Bounds on the magnetization of the Hubbard model on the plaquette ladder at n = 1

Spin-½ electrons move on an infinite one-dimensional lattice with sites A, B, C and D in each cell. Each cell's bonds, with the far end's cell offset in brackets, are of three types:
  α (in plaquettes): A–B, C–D, with t = 1
  β (in plaquettes): A–C, B–D, with t = 1
  γ (between plaquettes): B–A(1), D–C(1), with t = 0.7
Each site has three bonds.

  H = −Σ_bonds t T_ij + Σ_sites (U/2) q_i²,

with T_ij = Σ_σ (c†_iσ c_jσ + h.c.) and q_i = n_i − 1. Here U = 6. There is n = 1 electron per site. Let m be twice the total Sᶻ per site, and e(m) the lowest energy per site at that m. How large can m be in a ground state, with and without a field term −b m?

Bounds are rounded outwards (lower ones down, upper ones up), and the lines' intercepts down. Percentages come from the printed numbers, and the percentage of saturation is rounded up.

Lower bounds come from Anderson's argument. In a symmetry-averaged state equivalent terms have equal means, so one cell of H − 2bSᶻ has the same mean as any cluster operator h with the same total coefficient for each type of term. That mean is at least the lowest level of h over all particle numbers. All sites are equivalent. The coefficients are optimized on the sites A0 B0 D0 A1, and then on A0 B0 C0 D0 A1 B1 C1 D1, there with T_ij and S_i·S_j allowed on further pairs (S_i the spin at i), in 12 s a point. Sites are named by position, so B1 is site B of cell 1. Upper bounds are from matrix-product states of bond dimension up to 56. The gap between the two is given relative to the energy 0.4584 that the lowest trial state gains over uncorrelated sites, filled at random so as to minimize just the on-site terms. These have energy 0.

At m = 1/4, with sites numbered from 1 as listed, the coefficients on four sites, at b = 0.22, round to
  h = −2 T_12 − 2 T_23 − 1.4 T_24 + 1.12 q_1² + 9.87 q_2² + 1.13 q_3² − 0.12 q_4² − 0.17 Sᶻ_1 − 1.39 Sᶻ_2 − 0.18 Sᶻ_3 − 0.02 Sᶻ_4.
With 0, 1, 2, … electrons the lowest levels are about 12.00, 0.49, −1.94, −2.742, −2.744, −2.742, −1.94, 0.49, 12.00. The proved minimum gives e ≥ [−2.7436 + 0.22]/4 = −0.6309. A separate certificate, not shown, has less rounded coefficients, and its own minimum over all particle numbers gives −0.6305.

At m = 5/6, the coefficients on four sites, at b = 1.07, round to
  h = −2 T_12 − 2 T_23 − 1.4 T_24 + 1.37 q_1² + 8.73 q_2² + 1.38 q_3² + 0.52 q_4² − 1.62 Sᶻ_1 − 4.29 Sᶻ_2 − 1.62 Sᶻ_3 − 1.03 Sᶻ_4.
The levels are about 12.00, 0.12, −2.07, −3.63, −4.286, −3.63, −2.07, 0.12, 12.00. The proved minimum gives e ≥ [−4.2865 + 1.07 × 10/3]/4 ≥ −0.1800. A separate certificate with less rounded coefficients gives −0.1790.

The table's other lower bounds, including all those on 8 sites, come from separate certificates that are not shown. Unless stated otherwise, what follows uses the better lower bound in each row. Full polarization is m = 1. Each certificate holds at every m, as a line of slope b below e(m).
m | lower bound, 4 sites | lower bound, 8 sites | upper bound | gap | the better bound's line
0 | −0.6569 | −0.4845 | −0.4584 | 5.7% | −0.4845
1/4 | −0.6305 | −0.4559 | −0.4245 | 6.8% | −0.5039 + 0.192m
1/2 | −0.5367 | −0.3768 | −0.3574 | 4.2% | −0.6283 + 0.503m
2/3 | −0.3578 | −0.2734 | −0.2581 | 3.3% | −0.7154 + 0.663m
3/4 | −0.2684 | −0.2159 | −0.1998 | 3.5% | −0.8632 + 0.863m
5/6 | −0.1790 | −0.1440 | −0.1360 | 1.7% | −0.8632 + 0.863m
The fully polarized state is a single product state, with e(1) = 0 exactly.

Without a field, no line may lie above a trial energy at the ground state's m. Here the state with m = 0 reaches −0.4584, so m ≤ (−0.4584 + 0.5039)/0.192 ≤ 0.24. That is 24% of saturation at most. The lattice is bipartite with equal sublattices and half filled, so by Lieb's theorem finite periodic samples of even length have singlet ground states. By convexity and spin reversal e(0) is the minimum, so full polarization costs at least 0.0000 + 0.4584 = 0.4584 and at most 0.0000 + 0.4845 = 0.4845 per site. To beat the state with m = 5/6, saturation needs b ≥ (0.0000 + 0.1360)/(1/6) ≥ 0.816.

In a field, m minimizes e − bm. A line a + sm and a trial value Φ of e − bm then require a + (s − b)m ≤ Φ.
  At b = 0.2 the state with m = 1/4 reaches −0.4745, so m ≤ (−0.4745 + 0.6283)/(0.503 − 0.2) ≤ 0.51.
  At b = 0.3 the state with m = 1/2 reaches −0.5074, so m ≥ (−0.5074 + 0.4845)/(0 − 0.3) ≥ 0.07 and m ≤ (−0.5074 + 0.7154)/(0.663 − 0.3) ≤ 0.58.
  At b = 0.5 the state with m = 1/2 reaches −0.6074, so m ≥ (−0.6074 + 0.5039)/(0.192 − 0.5) ≥ 0.33 and m ≤ (−0.6074 + 0.7154)/(0.663 − 0.5) ≤ 0.67.
  At b = 0.7 the state with m = 3/4 reaches −0.7248, so m ≥ (−0.7248 + 0.6283)/(0.503 − 0.7) ≥ 0.48 and m ≤ (−0.7248 + 0.8632)/(0.863 − 0.7) ≤ 0.85.

Convexity also brackets the field that holds a given m between chords:
  m = 1/4: b ≥ (−0.4559 + 0.4584)/0.25 ≥ 0.01 and b ≤ (−0.3574 + 0.4559)/0.25 ≤ 0.40
  m = 1/2: b ≥ (−0.3768 + 0.4245)/0.25 ≥ 0.19 and b ≤ (−0.1998 + 0.3768)/0.25 ≤ 0.71
  m = 2/3: b ≥ (−0.2734 + 0.3574)/(1/6) ≥ 0.50 and b ≤ (0.0000 + 0.2734)/(1/3) ≤ 0.83
  m = 3/4: b ≥ (−0.2159 + 0.3574)/0.25 ≥ 0.56 and b ≤ (0.0000 + 0.2159)/0.25 ≤ 0.87
  m = 5/6: b ≥ (−0.1440 + 0.2581)/(1/6) ≥ 0.68 and b ≤ (0.0000 + 0.1440)/(1/6) ≤ 0.87